An electron in a fourfold-symmetric island with 9 facets

In nm, the crystal is cut out by z ≥ 0, x + y + z ≤ 6 and 2x + z ≤ 7, with their images under x → −x, y → −y and x ↔ y. Bound the lowest eigenvalue λ of the continuum −∇² with hard walls, and the confinement energy 38.1λ/m meV for an effective mass of m = 0.067 electron masses.

Bounds are rounded outwards (lower ones down, upper ones up). Gaps, percentages and energies in meV come from the printed bounds.

facet | copies | corners | area | distance from (0, 0, 2) | copies×area/distance
z = 0 | 1 | (−7/2, −5/2, 0), (−5/2, −7/2, 0), (5/2, −7/2, 0), (7/2, −5/2, 0), (7/2, 5/2, 0), (5/2, 7/2, 0), (−5/2, 7/2, 0), (−7/2, 5/2, 0) | 47 | 2 | 47/2
x + y + z = 6 | 4 | (7/2, 5/2, 0), (5/2, 7/2, 0), (0, 1, 5), (0, 0, 6), (1, 0, 5) | 11√3/2 | 4√3/3 | 33/2
2x + z = 7 | 4 | (7/2, −5/2, 0), (7/2, 5/2, 0), (1, 0, 5) | 25√5/4 | √5 | 25

The volume is 94/3 + 88/3 + 125/3 = 307/3, and a ball of that volume has a lower level (Faber–Krahn), so λ ≥ 1.172. A trial state that is constant on scaled copies of the surface gives λ ≤ π²Σ(area/distance)/(3×volume) ≈ π²×65.000/(3×102.33), at most 2.090.

The section at height z has the area S = 47 − 14z + z² for 0 ≤ z ≤ 5 and 72 − 24z + 2z² for 5 ≤ z ≤ 6. By Faber–Krahn in the plane it costs at least V = (2.4048255…)²π/S, so the lowest level of −f″ + Vf is a lower bound. With each slab's least V, integrate −f″ + Vf = 1.29f downwards from f(6) = 0:

down to z | largest S | V ≥ | −f′/f
5.6 | 0.3200 | 56.7 | 7.48
5.2 | 1.280 | 14.1 | 3.73
4.8 | 2.840 | 6.39 | 2.45
4.4 | 4.760 | 3.81 | 1.79
4 | 7.000 | 2.59 | 1.36
3.6 | 9.560 | 1.90 | 1.05
3.2 | 12.44 | 1.46 | 0.787
2.8 | 15.64 | 1.16 | 0.558
2.4 | 19.16 | 0.948 | 0.341
2 | 23.00 | 0.789 | 0.119
1.6 | 27.16 | 0.668 | −0.132
1.2 | 31.64 | 0.574 | −0.455
0.8 | 36.44 | 0.498 | −0.971
0.4 | 41.56 | 0.437 | −2.24
0 | 47.00 | 0.386 | −45

With no node, λ ≥ 1.29. Among states even under x → −x and y → −y, Liu's Crouzeix–Raviart bound (9304 faces) puts the first two levels above 1.35 and 2.55. Given the second, Lehmann–Goerisch turns each Ritz upper bound into a lower one, here with polynomials on 58 tetrahedra:

degree | functions | lower | upper | gap/upper | time
2 | 73 | 1.448 | 1.518 | 4.6% | 20 ms
3 | 250 | 1.4855 | 1.4897 | 0.28% | 50 ms
4 | 598 | 1.48767 | 1.48815 | 0.032% | 90 ms
6 | 2039 | 1.487939 | 1.488007 | 0.0046% | 0.5 s

With 1.487939 ≤ λ ≤ 1.488007, the energy is 846.126 to 846.166 meV, of which Faber–Krahn proves 79% and the slices 87%. The lowest level that is odd under x → −x lies in [2.7510, 2.7536], by the same method, so it is 718.2 to 719.8 meV higher.